The best order of 9 unequal inverse-square repellers in a linear harmonic trap

9 classical particles move on the x axis: 4 of kind A (charge q = 1, trap energy 0.5x²), 4 of kind B (charge q = 4, trap energy 2x²) and 1 of kind C (charge q = 6, trap energy 3x²). A pair at distance r adds qq′/r². Find the order in the ground state, and enclose its energy E₀.

Bounds, including the cost of other orders, are rounded outwards (lower ones down, upper ones up), and the closest rival's energy down and its slack up. Percentages come from the printed bounds.

Clusters first. Write each trap energy as kx²/2. The k total 26, so Lagrange's identity bounds the trap energy below by Σ_pairs kk′r²/52, and each pair can be minimized alone.
pair | number | energy | best r | minimum
AA | 6 | (1/52)r² + 1/r² | 2.685 | 0.2774
AB | 16 | (1/13)r² + 4/r² | 2.685 | 1.1094
AC | 4 | (3/26)r² + 6/r² | 2.685 | 1.6641
BB | 6 | (4/13)r² + 16/r² | 2.685 | 4.4376
BC | 4 | (6/13)r² + 24/r² | 2.685 | 6.6564
So E₀ ≥ 79.32. The sum of a triple's three such pair energies has the minimum (certified as below) AAA 1.019 (×4), ABA 2.760 (×24), ACA 3.883 (×6), ABB 7.542 (×24), ACB 10.401 (×16), BBB 16.305 (×4), BCB 21.166 (×6). Each pair lies in 7 triples, and dividing the total by 7 gives E₀ ≥ 90.46. The 126 clusters of 4, divided by 21, give 101.20. The 126 clusters of 5, divided by 35, give 110.78.

In a fixed order each pair energy is convex in x′ − x, so it lies above its tangent at trial positions, a constant force 2qq′/r³. The particles then decouple. With G the net force on one from the others, minimizing kx²/2 − Gx gives E ≥ E_trial − Σ (kx − G)²/(2k) for that whole order. Take AABBCBBAA at −4.63, −3.77, −2.67, −1.37, 0, 1.37, 2.67, 3.77, 4.63. For each later particle, a row gives the distance, the pair energy and the force on that particle.
A₁ | 0.86, 1.35208, 3.1444 | 1.96, 1.04123, 1.0625 | 3.26, 0.37638, 0.2309 | 4.63, 0.27989, 0.1209 | 6, 0.11111, 0.037 | 7.3, 0.07506, 0.0206 | 8.4, 0.01417, 0.0034 | 9.26, 0.01166, 0.0025
A₂ | 1.1, 3.30579, 6.0105 | 2.4, 0.69444, 0.5787 | 3.77, 0.42215, 0.224 | 5.14, 0.1514, 0.0589 | 6.44, 0.09645, 0.03 | 7.54, 0.01759, 0.0047 | 8.4, 0.01417, 0.0034
B₃ | 1.3, 9.46746, 14.5653 | 2.67, 3.36658, 2.5218 | 4.04, 0.9803, 0.4853 | 5.34, 0.5611, 0.2101 | 6.44, 0.09645, 0.03 | 7.3, 0.07506, 0.0206
B₄ | 1.37, 12.78704, 18.6672 | 2.74, 2.13117, 1.5556 | 4.04, 0.9803, 0.4853 | 5.14, 0.1514, 0.0589 | 6, 0.11111, 0.037
C₅ | 1.37, 12.78704, 18.6672 | 2.67, 3.36658, 2.5218 | 3.77, 0.42215, 0.224 | 4.63, 0.27989, 0.1209
B₆ | 1.3, 9.46746, 14.5653 | 2.4, 0.69444, 0.5787 | 3.26, 0.37638, 0.2309
B₇ | 1.1, 3.30579, 6.0105 | 1.96, 1.04123, 1.0625
A₈ | 0.86, 1.35208, 3.1444
particle | G | kx | slack
A₁ | −4.6222 | −4.63 | 3.0×10⁻⁵
A₂ | −3.7658 | −3.77 | 8.8×10⁻⁶
B₃ | −10.7601 | −10.68 | 0.00080
B₄ | −5.4291 | −5.48 | 0.00032
C₅ | 0 | 0 | 0
B₆ | 5.4291 | 5.48 | 0.00032
B₇ | 10.7601 | 10.68 | 0.00080
A₈ | 3.7658 | 3.77 | 8.8×10⁻⁶
A₉ | 4.6222 | 4.63 | 3.0×10⁻⁵
The rows' pair energies sum to 3.26158 + 4.70199 + 14.54695 + 16.16102 + 16.85566 + 10.53828 + 4.34702 + 1.35208, and the trap adds 71.67300. The minimum for AABBCBBAA is therefore in [143.4352, 143.4376].

trial for AABBCBBAA | lower | upper | gap/E₀
equal spacing 1.2 from −4.8, matched to the equilibrium | 110 | 148 | 26%
equilibrium rounded to 0.1 | 141.5 | 143.6 | 1.5%
equilibrium rounded to 0.01 | 143.4352 | 143.4376 | 0.0017%
equilibrium rounded to 0.001 | 143.43725 | 143.43748 | 0.00016%
Measured from the final upper bound, the cluster bounds leave 45%, 37%, 29% and 23%.

The closest rival, AABBBCBAA, taken at −4.66, −3.8, −2.7, −1.41, −0.2, 1.15, 2.62, 3.73, 4.59, has the unbalanced forces 0.042, 0.039, −0.186, −0.143, 0.032, 0.367, −0.086, −0.097, 0.032, so it can't go below its energy less its slack, 143.968 − 0.027 = 143.941. Certifying all 318 orders (up to reflection) at their equilibria, in interval arithmetic, took 1.2 s. The table has the lowest 14 and the highest two.
rank | order | spacings | E, at least
1 | AABBCBBAA | 0.86, 1.10, 1.30, 1.37, 1.37, 1.30, 1.10, 0.86 | 143.43746
2 | AABBBCBAA | 0.86, 1.10, 1.29, 1.21, 1.35, 1.47, 1.11, 0.86 | 143.967
3 | AAABBCBBA | 0.83, 0.72, 0.99, 1.26, 1.36, 1.39, 1.36, 1.30 | 144.44
4 | AAABCBBBA | 0.83, 0.72, 1.00, 1.42, 1.35, 1.23, 1.34, 1.29 | 144.64
5 | AABBCBABA | 0.86, 1.10, 1.30, 1.37, 1.36, 0.91, 0.94, 1.28 | 145.24
6 | AAABBBCBA | 0.83, 0.72, 0.99, 1.25, 1.20, 1.36, 1.52, 1.31 | 145.31
7 | AABBBCABA | 0.86, 1.09, 1.29, 1.21, 1.35, 1.05, 0.96, 1.29 | 145.52
8 | AABBBBCAA | 0.86, 1.09, 1.29, 1.20, 1.20, 1.41, 1.26, 0.88 | 145.56
9 | AABACBBBA | 0.85, 1.09, 0.92, 1.01, 1.34, 1.23, 1.34, 1.29 | 145.59
10 | AABABCBBA | 0.85, 1.08, 0.90, 0.88, 1.34, 1.38, 1.35, 1.30 | 145.65
11 | AAACBBBBA | 0.84, 0.73, 1.15, 1.38, 1.19, 1.22, 1.34, 1.29 | 145.77
12 | AABCBBABA | 0.86, 1.11, 1.46, 1.35, 1.20, 0.90, 0.94, 1.28 | 145.81
13 | AABBCABBA | 0.86, 1.10, 1.30, 1.36, 0.97, 0.87, 1.33, 1.29 | 145.86
14 | AABBACBBA | 0.86, 1.09, 1.28, 0.86, 0.97, 1.38, 1.35, 1.29 | 146.03
317 | BBAAAABBC | 1.35, 0.80, 0.51, 0.50, 0.51, 0.77, 1.17, 1.45 | 164.78
318 | BBBAAAABC | 1.38, 1.19, 0.77, 0.50, 0.50, 0.51, 0.78, 1.42 | 165.39
The first equilibrium's energy is at most 143.43747. So 143.43746 ≤ E₀ ≤ 143.43747, and the ground state is AABBCBBAA. Any inequivalent order costs at least 0.52 more, about 0.36% of E₀.